Eleven neutrons in the 0i13/2 shell with a Gaussian force: bounds on the lowest I = 11/2 level

Eleven neutrons occupy one j = 13/2 orbit, a finite basis of 14 states, as in the simplest model of ¹⁹³Pb on a ¹⁸²Pb core. In MeV,
H = −2 n₀ − 1.38 n₂ − 0.67 n₄ − 0.22 n₆ + 0.07 n₈ + 0.36 n₁₀ + 0.88 n₁₂,
where n_J counts the pairs of angular momentum J = 0, 2, …, 12. The pair energies come, scaled and rounded, from an attraction ∝ exp(−r²/μ²) in even partial waves, and a repulsion half as strong in odd ones, with μ = 1.5 in units of the oscillator length. Bound E, the lowest of the two levels with total spin I = 11/2.

Bounds are rounded outwards (lower ones down, upper ones up), and the certificate's collected terms down. Gaps and percentages come from the printed numbers.

⟨H⟩ depends only on the mean n_J ≥ 0, so minimizing it under any conditions that every state obeys bounds E from below. There are 11·10/2 = 55 pairs, so E ≥ 55·(−2) = −110. Written as a sum over pairs, I² fixes X = 6 n₂ + 20 n₄ + 42 n₆ + 72 n₈ + 110 n₁₀ + 156 n₁₂ at I(I + 1) + 11·9·j(j + 1) = 143/4 + 19305/4 = 4862. These sum rules give −20.24, at n₀ = 143/6 and n₁₂ = 187/6.

The square of the rank-k multipole operator (k = 2, …, 13) can't be negative. Recoupled into pairs, it is G_k = 11 + 2 Σ R_k(J) n_J ≥ 0, with R_k(J) = −14{13/2 13/2 J; 13/2 13/2 k} (a 6j symbol). The three holes form pairs too. In a channel of w = 2J + 1 states, reordering the operators counts h_J = n_J + w(1 − 2·11/14) ≥ 0 of them, so n₀ ≥ 4/7, n₂ ≥ 20/7, n₄ ≥ 36/7, n₆ ≥ 52/7, n₈ ≥ 68/7, n₁₀ ≥ 12 and n₁₂ ≥ 100/7. With v particles unpaired (the seniority), the quasi-spin Casimir gives n₀ = (11 − v)(5 − v)/28. Only v = 3 occurs here, so n₀ = 4/7.

Of these 20 inequalities the minimum violates twelve. Each step imposes the violated one that raises the bound most. Only the closest runners-up are named, and bounds come from the unrounded minima.
1. G₁₃ ≈ 11 − 2 n₀ − 1.3 n₂ − 0.4673 n₄ − 0.0885 n₆ − 0.008 n₈ − 0.0003 n₁₀ − 3×10⁻⁶ n₁₂ is −36.7 there. Imposing G₁₃ ≥ 0 gives E ≥ 2.43, at n₀ ≈ 5.08, n₆ ≈ 9.25 and n₁₀ ≈ 40.67. In its place, G₃ (which was −59) would give 0.61, n₀ ≤ 4/7 would give −7.93 and G₅ (which was −62) would give −9.01.
2. Imposing n₁₂ ≥ 100/7 gives E ≥ 4.91, at n₀ ≈ 4.63, n₆ ≈ 19.65, n₁₀ ≈ 16.44 and n₁₂ = 100/7. In its place, G₂ (which was −18) would give 3.91, G₇ (which was −33) would give 3.30 and G₃ (which was −9.5) would give 3.14.
3. Imposing n₀ ≤ 4/7 gives E ≥ 5.05, at n₀ = 4/7, n₂ ≈ 0.785, n₄ ≈ 18.90, n₁₀ ≈ 20.46 and n₁₂ = 100/7. In its place, n₂ ≥ 20/7 would give 5.02.
4. G₃ = 11 − (48620 n₀ + 31603 n₂ + 2105 n₄ − 19994 n₆ − 16654 n₈ + 10725 n₁₀ + 17303 n₁₂)/24310 is −12.0 there. Imposing G₃ ≥ 0 gives E ≥ 5.19, at n₀ = 4/7, n₂ ≈ 5.31, n₄ ≈ 5.99, n₈ ≈ 18.16, n₁₀ ≈ 10.67 and n₁₂ = 100/7. In its place, n₈ ≥ 68/7 would give 5.12.
5. G₁₀ = 11 + (50388 n₀ − 24225 n₂ + 14877 n₄ − 2910 n₆ − 17610 n₈ − 3607 n₁₀ − 117 n₁₂)/25194 is −3.7 there. Imposing G₁₀ ≥ 0 gives E ≥ 5.56, at n₀ = 4/7, n₂ ≈ 4.33, n₄ ≈ 8.74, n₈ ≈ 17.10, n₁₀ ≈ 7.70 and n₁₂ ≈ 16.56. In its place, G₅ (which was −4.3) would give 5.36.
6. G₅ = 11 − (184756 n₀ + 39083 n₂ − 81415 n₄ − 2886 n₆ + 64614 n₈ − 60159 n₁₀ + 73931 n₁₂)/92378 is −4.5 there. Imposing G₅ ≥ 0 gives E ≥ 5.63, at n₀ = 4/7, n₂ ≈ 6.38, n₆ ≈ 16.08, n₈ ≈ 3.35, n₁₀ ≈ 12.11 and n₁₂ ≈ 16.50. In its place, n₁₀ ≥ 12 would give 5.63.
7. Imposing n₄ ≥ 36/7 gives E ≥ 5.66, at n₀ = 4/7, n₂ ≈ 4.89, n₄ = 36/7, n₆ ≈ 6.07, n₈ ≈ 11.49, n₁₀ ≈ 11.71 and n₁₂ ≈ 15.12. In its place, n₈ ≥ 68/7 would give 5.65.
8. Imposing n₆ ≥ 52/7 gives E ≥ 5.75, at n₀ = 4/7, n₂ ≈ 4.83, n₄ = 36/7, n₆ = 52/7, n₈ ≈ 10.11, n₁₀ ≈ 11.05 and n₁₂ ≈ 15.87. In its place, n₁₀ ≥ 12 would give 5.66.
9. Imposing n₁₀ ≥ 12 gives E ≥ 5.80, at n₀ = 4/7, n₂ ≈ 4.68, n₄ = 36/7, n₆ = 52/7, n₈ ≈ 9.86, n₁₀ = 12 and n₁₂ ≈ 15.31.
Now all 20 hold, and G₁₃, n₁₂ ≥ 100/7, G₁₀ and G₅ are no longer tight. For a certificate, subtract the conditions with rounded multipliers, collect terms, and give all 55 pairs the lowest coefficient:
H ≥ H − 0.35106 (4/7 − n₀) − 0.26393 G₃ − 0.19331 h₄ − 0.094689 h₆ − 0.054041 h₁₀ − 0.014032 (X − 4862)
≥ 67.4658 − 1.1211 n₀ − 1.1211 n₂ − 1.1211 n₄ − 1.1212 n₆ − 1.1212 n₈ − 1.1212 n₁₀ − 1.1212 n₁₂
≥ 67.4658 − 55·1.1212 ≥ 5.79. The unrounded certificate, which isn't printed, proves the stronger 5.80.
Leaving out one group at a time, the linear program falls to 5.38 without seniority, to 5.65 without the hole pairs and to 5.73 without the odd-rank G_k, and can spare the even-rank G_k.

Trial states in this sector bound E from above. One of greatest G₂, with n_J ≈ 0.57, 4.00, 5.91, 7.52, 9.72, 12.00, 15.29, gives E ≤ 6.18. The best I = 11/2 vector in 16 determinants (20 ms), with n_J ≈ 0.57, 4.14, 5.59, 7.66, 9.76, 12.06, 15.22, gives E ≤ 6.14. The best vector's excess of 0.35 MeV over 5.79 comes from the certificate's terms (multiplier times value in the unrounded state), led by 0.26393·0.821 for G₃ (62%), 0.19331·0.446 for h₄ (25%) and 0.094689·0.234 for h₆ (6%). The other 7% is rounding and smaller terms.

For O of the form a†a†a† (T1) or a†a†a (T2), the three-body terms of O†O + OO† ≥ 0 cancel, which leaves 34 matrix conditions on the n_J, of size ≤ 7. Step 9 violates seven, above all T2 at rank 7/2. That one implies −94 n₀ − 98 n₂ + 116 n₄ + 66 n₆ − 19 n₈ + 36 n₁₀ − 57 n₁₂ ≥ 0, where step 9 has −54, and this cut alone gives 5.83. With all 34, a minimum (uncertified) has n_J ≈ 0.57, 4.33, 5.38, 7.52, 9.80, 12.36, 15.05.
conditions | E ≥ | gap | time
sum rules | −20.24 | 1561% | <1 ms
linear program | 5.80 | 20% | 2 ms
+ T1 | 5.80 | 20% | 20 ms
+ T2 | 6.00 | 8.3% | 70 ms
Gaps to the upper bound are shares of the 1.69 MeV of binding below 7.83, the mean energy of all states. So 6.00 ≤ E ≤ 6.14 MeV, with the lower bound from the T2 row, whose own certificate isn't printed.

Adding ⟨H⟩ ≤ 6.14 and extremizing each n_J encloses its mean in the true lowest state.
J | linear program | + T1, T2
0 | 0.57 to 0.58 | 0.57 to 0.58
2 | 4.03 to 4.69 | 4.03 to 4.40
4 | 5.14 to 5.96 | 5.14 to 5.96
6 | 7.42 to 8.09 | 7.42 to 8.09
8 | 9.71 to 10.60 | 9.71 to 10.45
10 | 12.00 to 13.58 | 12.00 to 13.55
12 | 14.28 to 15.36 | 14.28 to 15.33
An average state has n₂ = 275/91, so the lowest one has at least 1.3 times as many J = 2 pairs.